Temple's bound with a proved gap for a 12-site piece of the triangular lattice in the Hubbard model

The sites, with one orbital each, lie on a triangular grid:

   1
 2   3   4       5   6
       7   8   9  10
        11  12

The 19 nearest-neighbour bonds are 1–2–3–4, 5–6, 7–8–9–10, 11–12, 1–3, 3–7, 4–7, 4–8, 5–9, 5–10, 6–10, 7–11, 8–11, 8–12 and 9–12. The Hamiltonian is H = −t Σ hᵢⱼ + U Σ nᵢ↑nᵢ↓, where hᵢⱼ = Σσ (c†ᵢσ cⱼσ + h.c.) hops along a bond. Here t = 1 and U = 4, so energies are in units of t.

With five electrons and total spin 1/2, this finite lattice model has 8,580 multiplets, with energies E₀ ≤ E₁ ≤ …. We bound E₀ from both sides, using only products of the Hamiltonian with vectors.

Bounds are rounded outwards: lower ones (including Temple's ρ) down, and upper ones (the mean energies) up. Differences and percentages come from the printed numbers.

Temple's inequality says that a state with mean energy m and variance σ² gives E₀ ≥ m − σ²/(ρ − m), provided that m < ρ ≤ E₁. It follows from ⟨(H − E₀)(H − ρ)⟩ ≥ 0. A Ritz value for E₁ is an upper bound, so it can't serve as ρ. But the repulsion is positive, so no level Eⱼ falls as U grows, and at U = 0 all are known. The one-electron levels are −3.5356, −2.6181, −2.0135, −0.8992, −0.1164, 0.7009, 1 (three times), 1.4263, 1.9314 and 2.1242. Listing their occupations from the lowest up, the free doublets begin:

level | occupations | energy
E₀ | 221 | −14.3209
E₁ | 212 | −13.7163
E₂ | 2201 | −13.2066
E₃ | 122 | −12.7988
E₄–E₅ | 2111 | −12.6020

The free E₁ gives ρ = −13.717, but at U = 4 the best trial state has m = −12.883634, which is above it. So start from E₄ ≥ −12.603 and raise U in steps, with the start and the steps planned from the numerical low spectrum up to the final U. Eⱼ ≥ x means that at most j levels lie below x, so finding i of them in a window under x leaves at most j − i below the window, there and at all larger U. Residuals verify each value to 10⁻⁴ (0.1 s in all, without the planning).

U | known | eigenvalues found below that | conclusion
0.35 | E₄ ≥ −12.603 | −12.6187 | E₃ ≥ −12.619
1.25 | E₃ ≥ −12.619 | −12.6373 | E₂ ≥ −12.638
2.7 | E₂ ≥ −12.638 | −12.6603 | E₁ ≥ −12.661

So ρ = −12.661 is valid at U = 4, whereas such a chain from E₂ or E₃ is estimated to end near −13.21 or −12.81. The trial states are Lanczos vectors grown from the free ground doublet, which has Σ⟨nᵢ↑nᵢ↓⟩ = 2×0.01328 + 0.07137 + 0.02675 + 2×0.06787 + 0.02484 + 0.05101 + 0.07507 + 0.06218 + 0.02536 + 0.02407 = 0.52295, and so m ≈ −14.3209 + 4×0.52295. The tridiagonal matrix begins with −12.23, −2.66, 2.27, −1.42, −1.79 on its diagonal and 2.45, 3.14, 6.96, 4.83 beside it. Lehmann's bound is Temple's for the vector of the same Krylov space that makes it highest. Widths are shares of the 0.655 that m gains in all.

Lanczos steps | m ≥ E₀ | σ² | ρ − m | Temple | width | Lehmann | width
0 | −12.229 | 6.00 | −0.432 | no bound | – | no bound | –
1 | −12.819 | 0.541 | 0.158 | −16.3 | 531% | −16.1 | 501%
2 | −12.857 | 0.128 | 0.196 | −13.52 | 101% | −13.39 | 81%
3 | −12.873 | 0.0457 | 0.212 | −13.09 | 33% | −13.03 | 24%
4 | −12.879 | 0.0219 | 0.218 | −12.98 | 15% | −12.938 | 9.0%
6 | −12.882 | 0.00539 | 0.221 | −12.907 | 3.8% | −12.895 | 2.0%
8 | −12.88324 | 0.00157 | 0.22224 | −12.8904 | 1.1% | −12.8864 | 0.48%
10 | −12.88350 | 0.000418 | 0.22250 | −12.8854 | 0.29% | −12.88433 | 0.13%
12 | −12.883586 | 0.000168 | 0.222586 | −12.88435 | 0.12% | −12.88387 | 0.043%
15 | −12.883622 | 0.0000327 | 0.222622 | −12.88377 | 0.023% | −12.883678 | 0.0085%
20 | −12.883634 | 0.0000027 | 0.222634 | −12.883647 | 0.0020% | −12.883640 | 0.00092%

Taking E₀ ≈ −12.883634, after three steps the upper bound is off by 0.011 and Temple's by 0.21. The inequality allows the admixed states to sit at ρ, 0.223 above E₀, while their typical excitation energy σ²/(m − E₀) is 0.0457/0.011 ≈ 4.2. The numerical E₁ ≈ −12.330 in place of ρ would narrow Temple's last bracket by a factor of 2.49. Temple's last bound is −12.883647, and Lehmann's best gives −12.883640 ≤ E₀ ≤ −12.883634. This doublet is nondegenerate, with the next at least 0.222634 higher.